Bounds on the width of the lowest band of a planar rotor in the potential 2 cos φ + 6 cos 4φ

A planar rotor has H = (n − g)² + V in units of its rotational constant, with V = 2 cos φ + 6 cos 4φ and n = −i d/dφ on functions of period 2π. A flux of g quanta threads its ring. Bound the width of the lowest band, Δ, which is the ground energy at g = ½ minus that at g = 0.

Bounds, including derived ones, are rounded outwards (lower ones down, upper ones up). The relative width of Δ's interval comes from the printed numbers.

Gauging g away makes ψ periodic at g = 0 and antiperiodic at g = ½. Let E₀ be the lowest periodic level, and E₊ and E₋ the lowest even and odd antiperiodic ones, so that Δ = min(E₊, E₋) − E₀. In z = cos φ, V = 48z⁴ − 48z² + 2z + 6. Each of these states has the sign of a known function G, so μₜ = ∫zᵗ Gψ dφ are moments of a positive measure (Handy and Bessis). Write (H − E)Gh = GR, with primes for d/dz. Then ∫GRψ = 0 for h = zᵗ is their recursion, and their Hankel minors are nonnegative.
For E₀, with G = 1 and μ₀ = 1:
  R = (z² − 1)h″ + zh′ + (48z⁴ − 48z² + 2z + 6 − E)h
  48μₜ₊₄ − 48μₜ₊₂ + 2μₜ₊₁ + [(t² + 6) − E]μₜ − t(t − 1)μₜ₋₂ = 0
  μ₄ = (−6 + E − 2μ₁ + 48μ₂)/48
  μ₅ = (−7μ₁ + Eμ₁ − 2μ₂ + 48μ₃)/48
  μ₆ = (−4 + E − 2μ₁ + 38μ₂ + Eμ₂ − 2μ₃)/48
  μ₂μ₄ − μ₃² = (−6μ₂ + Eμ₂ − 2μ₁μ₂ + 48μ₂² − 48μ₃²)/48 ≥ 0
For E₊, with G = cos(φ/2) and μ₀ = 1:
  R = (z² − 1)h″ + (2z − 1)h′ + (48z⁴ − 48z² + 2z + 6.25 − E)h
  48μₜ₊₄ − 48μₜ₊₂ + 2μₜ₊₁ + [0.25(4t² + 4t + 25) − E]μₜ − tμₜ₋₁ − t(t − 1)μₜ₋₂ = 0
  μ₄ = (−25 + 4E − 8μ₁ + 192μ₂)/192
  μ₅ = (4 − 33μ₁ + 4Eμ₁ − 8μ₂ + 192μ₃)/192
  μ₆ = (−17 + 4E + 143μ₂ + 4Eμ₂ − 8μ₃)/192
  μ₂μ₄ − μ₃² = (−25μ₂ + 4Eμ₂ − 8μ₁μ₂ + 192μ₂² − 192μ₃²)/192 ≥ 0
For E₋, with G = sin(φ/2) and μ₀ = 1:
  R = (z² − 1)h″ + (2z + 1)h′ + (48z⁴ − 48z² + 2z + 6.25 − E)h
  48μₜ₊₄ − 48μₜ₊₂ + 2μₜ₊₁ + [0.25(4t² + 4t + 25) − E]μₜ + tμₜ₋₁ − t(t − 1)μₜ₋₂ = 0
  μ₄ = (−25 + 4E − 8μ₁ + 192μ₂)/192
  μ₅ = (−4 − 33μ₁ + 4Eμ₁ − 8μ₂ + 192μ₃)/192
  μ₆ = (−17 + 4E − 16μ₁ + 143μ₂ + 4Eμ₂ − 8μ₃)/192
  μ₂μ₄ − μ₃² = (−25μ₂ + 4Eμ₂ − 8μ₁μ₂ + 192μ₂² − 192μ₃²)/192 ≥ 0

An h with R > 0 contradicts this, and so excludes E. For G = 1 and E = −1.9,
  h = −z⁸ + 0.4z⁷ + 2.1z⁶ − 1.6z⁵ − 0.6z⁴ + 0.9z³ − 0.56z² + 0.6z − 0.14
  h′ = −8z⁷ + 2.8z⁶ + 12.6z⁵ − 8z⁴ − 2.4z³ + 2.7z² − 1.12z + 0.6
  h″ = −56z⁶ + 16.8z⁵ + 63z⁴ − 32z³ − 7.2z² + 5.4z − 1.12
  R = −48z¹² + 19.2z¹¹ + 148.8z¹⁰ − 98z⁹ − 200.7z⁸ + 146.96z⁷ + 146.91z⁶ − 85.04z⁵ − 55.38z⁴ + 17.29z³ + 8.456z² − 0.34z + 0.014
R is positive for −1 < z < 1, with minimum 0.0045 at z ≈ −0.530. Here h changes sign at z ≈ 0.284. Kept only where h < 0, so that hR < 0, the test function is a trial state of energy below E, so E₀ < −1.9.
For G = sin(φ/2) and E = −2.25,
  h = z⁸ − 1.8z⁶ + 0.5z⁵ + 0.2z⁴ − 0.14z³ + 0.78z² − 0.302z + 0.233
  h′ = 8z⁷ − 10.8z⁵ + 2.5z⁴ + 0.8z³ − 0.42z² + 1.56z − 0.302
  h″ = 56z⁶ − 54z⁴ + 10z³ + 2.4z² − 0.84z + 1.56
  R = 48z¹² − 134.4z¹⁰ + 26z⁹ + 176.5z⁸ − 26.32z⁷ − 118.06z⁶ + 1.074z⁵ + 35.664z⁴ + 3.986z³ − 3.298z² − 0.305z + 0.1185
R is positive for −1 < z < 1, with minimum 0.0012 at z ≈ −0.953. As h > 0 too, the local energy E + R/h exceeds E, and E₋ > −2.25 (Barta).
The table has the best bounds found as more moments are used, each with an exactly checked h. Diagonalization guides the search for E.

moments up to | E₀ | E₊ | E₋ | Δ | seconds
z⁴ | [−7.44, 8.08] | [−7.22, 8.29] | [−7.19, 8.30] | ≤ 15.8 | 0.2
z⁶ | [−7.02, 4.91] | [−4.84, 6.66] | [−6.95, 4.86] | ≤ 11.9 | 0.1
z⁸ | [−3.35, 1.09] | [−3.15, 1.58] | [−3.18, 0.12] | ≤ 3.47 | 0.2
z¹⁰ | [−3.11, −0.96] | [−1.80, −0.70] | [−2.99, −1.23] | ≤ 1.88 | 0.2
z¹² | [−2.30, −1.96] | [−1.49, −0.93] | [−2.23, −2.08] | ≤ 0.22 | 0.2
z¹⁶ | [−2.173, −2.161] | [−1.205, −1.187] | [−2.1661, −2.1625] | ≤ 0.0105 | 0.2
z²⁰ | [−2.16723, −2.16702] | [−1.19686, −1.19659] | [−2.164255, −2.164204] | [0.002765, 0.003026] | 0.4
z²⁴ | [−2.1671297, −2.1671275] | [−1.1967181, −1.1967155] | [−2.16423129, −2.16423083] | [0.00289621, 0.00289887] | 0.5

The last interval for Δ has a width of 9.2×10⁻⁴ times its midpoint. At g = ½ the ground state is odd about φ = 0 in this gauge, and the first excitation energy lies in [0.96751273, 0.96751579].

The same method gives Δ as the moment of inertia is scaled, with V and the unit of energy kept.

factor | Δ
0.5 | [0.052723, 0.052763]
1 | [0.00289621, 0.00289887]
2 | [0.0000264593, 0.0000264616]
3 | [0.0000005343, 0.0000005373]